Two-electron density-matrix bounds for HMgSeH with Mg–Se at 3.5 Å, (8e, 8o)

The model geometry is planar Cs, with these bond lengths in Å: Mg–Se 2.44; Mg–H1 1.69; Se–H2 1.46. Angles: Se–Mg–H1 180°, H2–Se–Mg 90°. From there Mg–Se is set to 3.5 Å, the pieces moving rigidly. H is the Coulomb Hamiltonian of 8 electrons in the 8 natural orbitals of a ¹A′ CASSCF/cc-pVDZ solution, with 20 inner orbitals (15 a′, 5 a″) kept full. This finite model is defined by its integrals in double precision, and its lower bounds say nothing about the continuum.

Orbitals (Cs labels; main atomic weights; outer means beyond the valence shells):
1 (a′): Se 4s
2 (a″): Se 4pπ
3 (a′): σ(Mg–H1); H1 1s 65%, Mg 3s 30%
4 (a′): σ(Mg–Se); Se 4p 74%, Mg 3s 11%
5 (a′): σ*(Mg–Se, Mg–H1); Mg 3s 44%, Se 4p 25%
6 (a′): σ*(Mg–H1); Mg 3p 65%, H1 1s 18%
7 (a″): outer Se d
8 (a′): outer

The determinant Φ with occupations |22220000⟩ lies at −2600.5454 hartree. E is H's lowest singlet eigenvalue, in millihartree (mEh) from there, and −E will be called the correlation energy. How closely does each positivity condition bound E, and what does it forbid?

Energy bounds are rounded outwards (lower ones down, upper ones up). The gaps and percentages that follow come from the printed numbers, and are rounded down where marked ≥.

⟨H⟩ is linear in the one- and two-electron density matrices (the moments), so its minimum under conditions that every state obeys is a lower bound, here certified in interval arithmetic. The minimizing moments are called the optimum. With annihilators a, occupations n = a†a and their total N, ⟨B†B⟩ ≥ 0 for any linear combination B of monomials aa (D), a†a† (Q) or a†a (G). For aaa (T1) or a†aa (T2), the three-electron terms cancel in ⟨B†B + BB†⟩ ≥ 0. The moments are spin-invariant, and obey the sum rules ⟨X(N − 8)⟩ = ⟨XS_z⟩ = 0 for X = 1 or a†a. So the 8 electrons form 10 singlet and 18 triplet pairs, as do the 8 holes. The 616 distinct moments fill blocks of these sizes.
operators | A′ | A″
D, Q, spin 0 | 24 | 12
D, Q, spin 1 | 16 | 12
G, spin 0 | 40 | 24
G, spin 1 | 40 | 24
T1, spin 1/2 | 94 | 74
T1, spin 3/2 | 26 | 30
T2, spin 1/2 | 288 | 224
T2, spin 3/2 | 120 | 104

H couples Φ by V = 88 mEh to a function with occupations |22202000⟩ that lies Δ = 383 above it, so those two alone reach about Δ/2 − √(V² + Δ²/4) = −19. Full CI (924 ¹A′ functions) gives a state Ψ with the leading weights |22220000⟩ 0.927, |22202000⟩ 0.042, |22020200⟩ 0.0073, |22021100⟩ 0.0055, |22020002⟩ 0.0028, |21211010⟩ 0.0025 and occupations 1.996, 1.991, 1.961, 1.903, 0.104, 0.027, 0.011, 0.007. Ψ proves E ≤ −54.7910 and is numerically exact, so a lower bound's gap to that is its own slack. Among cheaper upper bounds, CISD (87 functions) gives −52.4, CISDT (299 functions) gives −53.02 and CISDTQ (625 functions) gives −54.768.

In the ladder, Pauli caps each spin orbital at one electron. An eigenvalue is the least value of a condition's mean square over B with coefficients of norm 1, and the last column has those below −10⁻⁵ of the next two conditions, at each optimum.
conditions | E ≥ | gap | gap over −E | seconds | eigenvalues
D | −4373 | 4318.209 | 7881% | 0.2 | Q −3.0, G −12
D+Pauli | −2529 | 2474.209 | 4516% | 0.3 | Q −1.0, G −6.0
DQ | −201.2 | 146.409 | 267% | 0.3 | G −3.0, T1 −0.50
DG | −63.24 | 8.449 | 15% | 0.4 | Q −0.043, T1 −0.044
DQG | −58.67 | 3.879 | 7.1% | 0.5 | T1 −0.0039, T2 −0.0064
DQG+T1 | −56.456 | 1.665 | 3.0% | 1.0 | T2 −0.0021
DQG+T2 | −54.8237 | 0.0327 | 0.060% | 7.5 | –
DQG+T1+T2 | −54.8237 | 0.0327 | 0.060% | 7.9 | –

D alone lets orbital 1 [Se 4s] hold 3.95 electrons, and Pauli closes 43% of the D gap.

The D+Pauli optimum violates Q, for example on orbital 1 [Se 4s]. For B = a†₁↑a†₁↓, B†B = (1−n₁↑)(1−n₁↓) = 1 − n₁↑ − n₁↓ + n₁↑n₁↓ has the mean 0.001 in Ψ, but −0.969 in that optimum. In all, Q closes 94% of the D+Pauli gap. Imposing this inequality alone gives E ≥ −2313, or 9.3% of the gain from Q.

The DQ optimum violates G, for example on orbitals 2 [Se 4pπ] and 6 [σ*(Mg–H1)]. For B = a†₂↑a₆↓, B†B = (1−n₂↑)n₆↓ = n₆↓ − n₂↑n₆↓ has the rounded mean 0.000 in Ψ, but −0.665 in that optimum. In all, G closes 97% of the DQ gap. Imposing this inequality alone gives E ≥ −201.0, or 0.1% of the gain from G. All of G on these 2 orbitals gives E ≥ −201.0, or 0.1% of that gain.

The DG optimum violates Q, for example on orbital 2 [Se 4pπ]. For B = a†₂↑a†₂↓, B†B = (1−n₂↑)(1−n₂↓) = 1 − n₂↑ − n₂↓ + n₂↑n₂↓ has the mean 0.002 in Ψ, but −0.008 in that optimum. In all, Q closes 54% of the DG gap. Imposing this inequality alone gives E ≥ −63.10, or 3.1% of the gain from Q.

The DQG optimum violates T1, for example on orbitals 2 [Se 4pπ], 4 [σ(Mg–Se)] and 7 [outer Se d]. For B = a₇↑a₄↓a₂↑ (braces are anticommutators), {B†, B} = n₂↑n₄↓n₇↑ + (1−n₂↑)(1−n₄↓)(1−n₇↑) = 1 − n₂↑ − n₄↓ − n₇↑ + n₂↑n₄↓ + n₂↑n₇↑ + n₄↓n₇↑ has the mean 0.0005 in Ψ, but −0.0017 in that optimum. In all, T1 closes 57% of the DQG gap. Imposing this inequality alone gives E ≥ −58.49, or 8.1% of the gain from T1. All of T1 on these 3 orbitals gives E ≥ −58.38, or 13% of that gain.

The DQG optimum violates T2, for example on orbitals 2 [Se 4pπ], 6 [σ*(Mg–H1)] and 7 [outer Se d]. For B = a†₆↑a₇↑a₂↑, {B†, B} = n₂↑(1−n₆↑)n₇↑ + (1−n₂↑)n₆↑(1−n₇↑) = n₆↑ − n₂↑n₆↑ + n₂↑n₇↑ − n₆↑n₇↑ has the mean 0.001 in Ψ, but −0.002 in that optimum. In all, T2 closes 99.2% of the DQG gap. Imposing this inequality alone gives E ≥ −58.61, or 1.6% of the gain from T2. All of T2 on these 3 orbitals gives E ≥ −58.25, or 11% of that gain.

The DQG+T1 optimum violates T2, for example on orbitals 2 [Se 4pπ] and 7 [outer Se d]. For B = a†₇↓a₇↑a₂↑, {B†, B} = n₂↑n₇↑(1−n₇↓) + (1−n₂↑)(1−n₇↑)n₇↓ = n₇↓ + n₂↑n₇↑ − n₂↑n₇↓ − n₇↑n₇↓ has the mean 0.0003 in Ψ, but −0.0006 in that optimum. In all, T2 closes 98% of the DQG+T1 gap. Imposing this inequality alone gives E ≥ −56.333, or 7.5% of the gain from T2. All of T2 on these 2 orbitals gives E ≥ −56.332, or 7.6% of that gain.

The optima's moments, here and above, are uncertified. In this selection, n with no arrow counts both spins, and S is an orbital's spin.
rounded mean of | Ψ | DQG+T1+T2 | DQG+T1 | DQG | DQ
n₁ | 1.996 | 1.996 | 1.996 | 1.995 | 1.000
n₂ | 1.991 | 1.991 | 1.987 | 1.983 | 1.000
n₃ | 1.961 | 1.961 | 1.960 | 1.960 | 1.000
n₄ | 1.903 | 1.903 | 1.900 | 1.898 | 1.000
n₅ | 0.104 | 0.105 | 0.111 | 0.116 | 1.000
n₆ | 0.027 | 0.027 | 0.027 | 0.028 | 1.000
n₇ | 0.011 | 0.011 | 0.012 | 0.013 | 1.000
n₈ | 0.007 | 0.007 | 0.007 | 0.008 | 1.000
a†₅↑a†₅↓a₄↓a₄↑ | −0.200 | −0.200 | −0.202 | −0.204 | −0.304
a†₆↑a†₆↓a₃↓a₃↑ | −0.087 | −0.087 | −0.090 | −0.092 | −0.004
a†₈↑a†₈↓a₃↓a₃↑ | −0.054 | −0.054 | −0.054 | −0.056 | −0.001
S₅·S₆ | −0.007 | −0.007 | −0.006 | −0.007 | 0.156

So −54.8237 ≤ E ≤ −54.7910. CISD provably holds at least 52.4/58.67 ≥ 89.3% of the correlation energy by DQG, and 52.4/54.8237 ≥ 95.5% by DQG+T1+T2.